The first gap of the optical superlattice 1.5 cos 2x + 0.8 cos 4x − cos 6x

An atom on the infinite line has H = −d²/dx² + V with V = 1.5 cos 2x + 0.8 cos 4x − cos 6x, of period π, in recoil units. Bound the gap between bands 1 and 2.

Bounds are rounded outwards (lower ones down, upper ones up). Percentages, and bounds on the gap for this V, come from the printed numbers.

V is even, so by Floquet theory gap n lies between the levels aₙ and bₙ that grow out of cos nx and sin nx. Here they are a₁ and b₁, of antiperiod π. Subdividing the period proves V ≥ v = −2.16, against −3.3 from the amplitudes alone.

a₁ is the lowest level among cos x, cos 3x, cos 5x, …, where
V cos x = 0.75 cos x + 1.15 cos 3x − 0.1 cos 5x − 0.5 cos 7x
V cos 3x = 1.15 cos x − 0.5 cos 3x + 0.75 cos 5x + 0.4 cos 7x − 0.5 cos 9x
V cos 5x = −0.1 cos x + 0.75 cos 3x + 0.75 cos 7x + 0.4 cos 9x − 0.5 cos 11x
Twice the mean of f(H − E)g, for f and g up to cos 5x, is the matrix

  [1.75 − E, 1.15, −0.1]
  [1.15, 8.5 − E, 0.75]
  [−0.1, 0.75, 25 − E]

At E = 1.558 its pivots in Gaussian elimination (exact in sign) are 0.192, 0.0540 and −10.3. As one is negative, min–max gives a₁ < 1.558. On the omitted waves H − E ≥ q² + v − E, where q ≥ 7 is the wave number. So the Schur complement is at least the matrix minus Σ uuᵀ/(q² + v − E), with u each wave's column of couplings. For the lower bound take E = 1.55:

omitted | u | denominator
cos 7x | (−0.5, 0.4, 0.75) | 49 − 2.16 − 1.55 = 45.29
cos 9x | (0, −0.5, 0.4) | 81 − 2.16 − 1.55 = 77.29
cos 11x | (0, 0, −0.5) | 121 − 2.16 − 1.55 = 117.29

The entries that change are
(1, 1): 0.2 − 0.25/45.29 ≈ 0.194480
(1, 2): 1.15 + 0.2/45.29 ≈ 1.154416
(1, 3): −0.1 + 0.375/45.29 ≈ −0.091720
(2, 2): 6.95 − 0.16/45.29 − 0.25/77.29 ≈ 6.943233
(2, 3): 0.75 − 0.3/45.29 + 0.2/77.29 ≈ 0.745964
(3, 3): 23.45 − 0.5625/45.29 − 0.16/77.29 − 0.25/117.29 ≈ 23.433378

The pivots become 0.194, 0.0907 and 5.04. As none is negative, a₁ ≥ 1.55.

b₁ is the lowest level among sin x, sin 3x, sin 5x, …, where
V sin x = −0.75 sin x + 0.35 sin 3x + 0.9 sin 5x − 0.5 sin 7x
V sin 3x = 0.35 sin x + 0.5 sin 3x + 0.75 sin 5x + 0.4 sin 7x − 0.5 sin 9x
V sin 5x = 0.9 sin x + 0.75 sin 3x + 0.75 sin 7x + 0.4 sin 9x − 0.5 sin 11x
Up to sin 5x the matrix is

  [0.25 − E, 0.35, 0.9]
  [0.35, 9.5 − E, 0.75]
  [0.9, 0.75, 25 − E]

At E = 0.207 its pivots are 0.0430, 6.44 and −0.754. As one is negative, b₁ < 0.207. For the lower bound take E = 0.199:

omitted | u | denominator
sin 7x | (−0.5, 0.4, 0.75) | 49 − 2.16 − 0.199 = 46.641
sin 9x | (0, −0.5, 0.4) | 81 − 2.16 − 0.199 = 78.641
sin 11x | (0, 0, −0.5) | 121 − 2.16 − 0.199 = 118.641

The entries that change are
(1, 1): 0.051 − 0.25/46.641 ≈ 0.04564
(1, 2): 0.35 + 0.2/46.641 ≈ 0.35429
(1, 3): 0.9 + 0.375/46.641 ≈ 0.90804
(2, 2): 9.301 − 0.16/46.641 − 0.25/78.641 ≈ 9.29439
(2, 3): 0.75 − 0.3/46.641 + 0.2/78.641 ≈ 0.74611
(3, 3): 24.801 − 0.5625/46.641 − 0.16/78.641 − 0.25/118.641 ≈ 24.78480

The pivots become 0.0456, 6.54 and 0.648. As none is negative, b₁ ≥ 0.199.

So 1.343 ≤ a₁ − b₁ ≤ 1.359. With other numbers of waves in each sector:

waves | b₁ | a₁ | uncertainty/gap | time
1 | [0.190, 0.251] | [1.49, 1.76] | 25% | 2 ms
2 | [0.197, 0.237] | [1.5501, 1.5595] | 3.7% | 2 ms
3 | [0.1998, 0.2061] | [1.5505, 1.5574] | 0.98% | 2 ms
4 | [0.2001141, 0.2001203] | [1.55081, 1.55094] | 0.010% | 2 ms
5 | [0.2001142, 0.2001186] | [1.55082210, 1.55082235] | 0.00034% | 2 ms

The gap therefore lies in [1.35070350, 1.35070815]. Against a₁ ≈ 1.550822, the upper bound from three waves, 1.557359, is 0.006537 too high and the lower one, 1.550532, is 0.000290 too low. Using the smallest denominator throughout would leave it 0.000358 too low. Aronszajn's projection of V − v on the same waves leaves it 0.000220 too low.

A band's Wannier function is centred on x = 0 if its two edges have the same parity, and on π/2 otherwise (Kohn, Zak). Certified with up to 24 waves, and rounded outwards:

band | bottom | top | centre
1 | a₀ ≥ −0.28 | b₁ ≤ 0.21 | π/2
2 | a₁ ≥ 1.55 | b₂ ≤ 3.47 | π/2
3 | a₂ ≥ 4.62 | a₃ ≤ 8.66 | 0

Changing one amplitude:

amplitude of cos 6x | a₁ − b₁
1 | [1.32, 1.33]
0 | [1.33, 1.34]
−0.5 | [1.34, 1.35]
−1 | [1.35, 1.36]
−2 | [1.36, 1.37]
−3 | [1.36, 1.37]